One electron on the bare nuclei of C₅H₄O₃ (SMILES O=COc1ccco1)

The 12 nuclei of C₅H₄O₃ are fixed by this idealized Z-matrix, in bohr and degrees:
O1
C2 O1 2.3
O3 C2 2.55 O1 129
C4 O3 2.5 C2 119 O1 0
C5 C4 2.6 O3 138 C2 0
C6 C5 2.7 C4 107 O3 180
C7 C6 2.6 C5 106 C4 0
O8 C7 2.55 C6 110 C5 0
H9 C2 2.1 O1 123 O3 180
H10 C5 2.05 C4 126 O3 0
H11 C6 2.05 C5 128 C4 180
H12 C7 2.05 C6 134 C5 180
One nonrelativistic electron in ℝ³ has H = −½Δ − Σ Zᵢ/rᵢ in atomic units. We enclose the deepest levels of this ion, C₅H₄O₃⁵⁷⁺.

Bounds are rounded outwards (lower ones down, upper ones up). Percentages come from the printed numbers.

Near a nucleus Z, the other 11 attract by Φ + U₁ + U₂ + …, where the multipole Uₗ has the angular mean square (Mₗrˡ)²/(2l+1), so M₁ is the field. Its 1s level should be near e = −Z²/2 − Φ. Distances are shown rounded, but all sums use them unrounded.
O1: Φ = 6/2.3 + 8/4.38 + 6/5.22 + 6/5.48 + 6/8.17 + 6/9.17 + 8/7.80 + 1/3.87 + 1/4.63 + 1/9.61 + 1/11.2 ≈ 9.762, so e ≈ −41.762. The fields, 1.1 from C2, 0.42 from O3, 0.22 from C4, 0.20 from C5 and 7 more, combine to M₁ = 2.02; M₂ = 0.564 and M₃ = 0.222.
C2: Φ = 8/2.3 + 8/2.55 + 6/4.35 + 6/5.69 + 6/8.20 + 6/8.53 + 8/6.64 + 1/2.1 + 1/5.67 + 1/9.96 + 1/10.4 ≈ 12.539, so e ≈ −30.539. The fields, 1.5 from O1, 1.2 from O3, 0.32 from C4, 0.23 from H9 and 7 more, combine to M₁ = 1.73; M₂ = 0.846 and M₃ = 0.423.
O3: Φ = 8/4.38 + 6/2.55 + 6/2.5 + 6/4.76 + 6/6.76 + 6/6.45 + 8/4.26 + 1/3.77 + 1/5.66 + 1/8.73 + 1/8.14 ≈ 12.215, so e ≈ −44.215. The fields, 0.96 from C4, 0.92 from C2, 0.44 from O8, 0.42 from O1 and 7 more, combine to M₁ = 1.72; M₂ = 0.669 and M₃ = 0.267.
C4: Φ = 8/5.22 + 6/4.35 + 8/2.5 + 6/2.6 + 6/4.26 + 6/4.18 + 8/2.60 + 1/6.08 + 1/4.15 + 1/6.25 + 1/6.07 ≈ 15.071, so e ≈ −33.071. The fields, 1.3 from O3, 1.2 from O8, 0.89 from C5, 0.34 from C7 and 7 more, combine to M₁ = 0.207; M₂ = 0.882 and M₃ = 0.362.
C5: Φ = 8/5.48 + 6/5.69 + 8/4.76 + 6/2.6 + 6/2.7 + 6/4.23 + 8/4.22 + 1/7.73 + 1/2.05 + 1/4.28 + 1/6.27 ≈ 13.049, so e ≈ −31.049. The fields, 0.89 from C4, 0.82 from C6, 0.45 from O8, 0.35 from O3 and 7 more, combine to M₁ = 1.67; M₂ = 0.563 and M₃ = 0.223.
C6: Φ = 8/8.17 + 6/8.20 + 8/6.76 + 6/4.26 + 6/2.7 + 6/2.6 + 8/4.22 + 1/10.2 + 1/4.26 + 1/2.05 + 1/4.29 ≈ 11.783, so e ≈ −29.783. The fields, 0.89 from C7, 0.82 from C5, 0.45 from O8, 0.33 from C4 and 7 more, combine to M₁ = 1.89; M₂ = 0.518 and M₃ = 0.225.
C7: Φ = 8/9.17 + 6/8.53 + 8/6.45 + 6/4.18 + 6/4.23 + 6/2.6 + 8/2.55 + 1/10.2 + 1/6.22 + 1/4.15 + 1/2.05 ≈ 12.103, so e ≈ −30.103. The fields, 1.2 from O8, 0.89 from C6, 0.34 from C4, 0.33 from C5 and 7 more, combine to M₁ = 2.05; M₂ = 0.596 and M₃ = 0.292.
O8: Φ = 8/7.80 + 6/6.64 + 8/4.26 + 6/2.60 + 2×6/4.22 + 6/2.55 + 1/8.03 + 1/6.20 + 1/6.19 + 1/3.91 ≈ 12.015, so e ≈ −44.015. The fields, 0.92 from C7, 0.89 from C4, 0.44 from O3, 0.34 from C6 and 7 more, combine to M₁ = 1.97; M₂ = 0.555 and M₃ = 0.233.

Cutting space into disjoint balls and their exterior, with Neumann conditions, lowers every level. For a nucleus alone in a ball of radius d, the slopes of hydrogen's regular s and p solutions at Zd give floors, in units of Z²: O (d = 0.7) has its first two levels above −0.503×64 and −0.181×64; C (d = 0.8) has its first two levels above −0.509×36 and −0.193×36; H (d = 0.6) has no level under −2.557. In C4's ball the others attract by at most Σ Z/(distance − 0.8) ≈ 8/4.42 + 6/3.55 + 8/1.7 + 6/1.8 + 6/3.46 + 6/3.38 + 8/1.80 + 1/5.28 + 1/3.35 + 1/5.45 + 1/5.27, which rounds up to 20.4. The exterior's potential is harmonic, so it is lowest on some ball's surface. For each ball, here are that attraction, the floors under its first two levels, and the floor under the potential on its surface.
ball | others | first | second | surface
O1 | 12.0 | −44.2 | −23.6 | −23.5
C2, C5 | 17.0 | −35.4 | −24.0 | −24.5
O3 | 15.3 | −47.5 | −26.9 | −26.8
C4 | 20.4 | −38.8 | −27.4 | −27.9
C6 | 15.3 | −33.7 | −22.3 | −22.8
C7 | 16.0 | −34.4 | −23.0 | −23.5
O8 | 15.1 | −47.3 | −26.7 | −26.6
H10 (the worst H) | 15.2 | −17.8 | – | −16.9
So at most 8 levels lie under ρ = −27.9, set by C4's surface, and the ground energy is at least −47.5, against −1682 for the united atom.

With that count, Temple's lower bound lies about σ²/(−27.9 − e) under the energy of a trial function with variance σ². A plain 1s has σ² ≈ M₁²/Z² + 9M₂²/2Z⁴ + 45M₃²/Z⁶. The factor 1 + Σ Uₗ(1/(lZ²) + r/((l+1)Z)), over l ≤ L, cancels those multipoles and gains about 9M₁²/4Z⁴ + 15M₂²/2Z⁶ + 525M₃²/8Z⁸.
O1: σ² ≈ 2.02²/64 + 0.564²/910 + 0.222²/5825 ≈ 0.064, and with every remainder bounded it is at most 0.065, costing 0.065/13.9 = 0.0047. Polarizing gains 0.0022 + 9.1×10⁻⁶ + 1.9×10⁻⁷, and leaves σ² ≤ 0.00053, 5.2×10⁻⁵, 4.0×10⁻⁵ for L = 1, 2, 3.
C2: σ² ≈ 1.73²/36 + 0.846²/288 + 0.423²/1037 ≈ 0.086, and with every remainder bounded it is at most 0.088, costing 0.088/2.64 = 0.033. Polarizing gains 0.0052 + 0.00012 + 7.0×10⁻⁶, and leaves σ² ≤ 0.0031, 0.00056, 0.00030 for L = 1, 2, 3.
O3: σ² ≈ 1.72²/64 + 0.669²/910 + 0.267²/5825 ≈ 0.047, and with every remainder bounded it is at most 0.047, costing 0.047/16.3 = 0.0029. Polarizing gains 0.0016 + 1.3×10⁻⁵ + 2.8×10⁻⁷, and leaves σ² ≤ 0.00054, 3.8×10⁻⁵, 2.1×10⁻⁵ for L = 1, 2, 3.
C4: σ² ≈ 0.207²/36 + 0.882²/288 + 0.362²/1037 ≈ 0.0040, and with every remainder bounded it is at most 0.0042, costing 0.0042/5.17 = 0.00081. Polarizing gains 7.4×10⁻⁵ + 0.00013 + 5.1×10⁻⁶, and leaves σ² ≤ 0.0030, 0.00017, 2.0×10⁻⁵ for L = 1, 2, 3.
C5: σ² ≈ 1.67²/36 + 0.563²/288 + 0.223²/1037 ≈ 0.079, and with every remainder bounded it is at most 0.080, costing 0.080/3.15 = 0.025. Polarizing gains 0.0048 + 5.1×10⁻⁵ + 1.9×10⁻⁶, and leaves σ² ≤ 0.0017, 0.00028, 0.00022 for L = 1, 2, 3.
C6: σ² ≈ 1.89²/36 + 0.518²/288 + 0.225²/1037 ≈ 0.10, and with every remainder bounded it is at most 0.11, costing 0.11/1.88 = 0.059. Polarizing gains 0.0062 + 4.3×10⁻⁵ + 2.0×10⁻⁶, and leaves σ² ≤ 0.0018, 0.00039, 0.00033 for L = 1, 2, 3.
C7: σ² ≈ 2.05²/36 + 0.596²/288 + 0.292²/1037 ≈ 0.12, and with every remainder bounded it is at most 0.12, costing 0.12/2.20 = 0.055. Polarizing gains 0.0073 + 5.7×10⁻⁵ + 3.3×10⁻⁶, and leaves σ² ≤ 0.0024, 0.00057, 0.00046 for L = 1, 2, 3.
O8: σ² ≈ 1.97²/64 + 0.555²/910 + 0.233²/5825 ≈ 0.061, and with every remainder bounded it is at most 0.062, costing 0.062/16.1 = 0.0039. Polarizing gains 0.0021 + 8.8×10⁻⁶ + 2.1×10⁻⁷, and leaves σ² ≤ 0.00042, 4.7×10⁻⁵, 3.5×10⁻⁵ for L = 1, 2, 3.

Lehmann's method treats the 8 functions together: if (H−λ)(H−ρ) is negative on the span of m of them, m levels lie between λ and ρ. Terms between sites are bounded by Cauchy–Schwarz. This and Ritz's upper bounds take 1.2 s of interval arithmetic. The table has each level's enclosure without polarization, its widths before rounding as L grows, and the best enclosure.
level | near | L=0 | widths at L=1, 2, 3 | best | width/Φ
1 | O3 | [−44.2178, −44.2148] | 3×10⁻⁵, 2×10⁻⁶, 1×10⁻⁶ | [−44.216518, −44.216516] | 2×10⁻⁵%
2 | O8 | [−44.0192, −44.0153] | 3×10⁻⁵, 3×10⁻⁶, 2×10⁻⁶ | [−44.017524, −44.017521] | 2×10⁻⁵%
3 | O1 | [−41.7665, −41.7618] | 4×10⁻⁵, 3×10⁻⁶, 3×10⁻⁶ | [−41.764076, −41.764072] | 4×10⁻⁵%
4 | C4 | [−33.07175, −33.07094] | 0.0006, 3×10⁻⁵, 5×10⁻⁶ | [−33.071154, −33.071148] | 4×10⁻⁵%
5 | C5 | [−31.074, −31.048] | 0.0005, 8×10⁻⁵, 6×10⁻⁵ | [−31.05359, −31.05352] | 0.0005%
6 | C2 | [−30.572, −30.538] | 0.001, 0.0002, 0.0001 | [−30.5443, −30.5441] | 0.002%
7 | C7 | [−30.157, −30.102] | 0.001, 0.0002, 0.0002 | [−30.1105, −30.1102] | 0.002%
8 | C6 | [−29.837, −29.783] | 0.0009, 0.0002, 0.0002 | [−29.7896, −29.7894] | 0.002%

The O levels spread over at least 2.45, from O3 up to O1. The C levels spread over at least 3.28, from C4 up to C6. To more digits C7's e is in [−30.1028794, −30.1028793], so level 7 lies between 0.00732 and 0.00763 below it. The balls' −47.5 was 7.4% too low.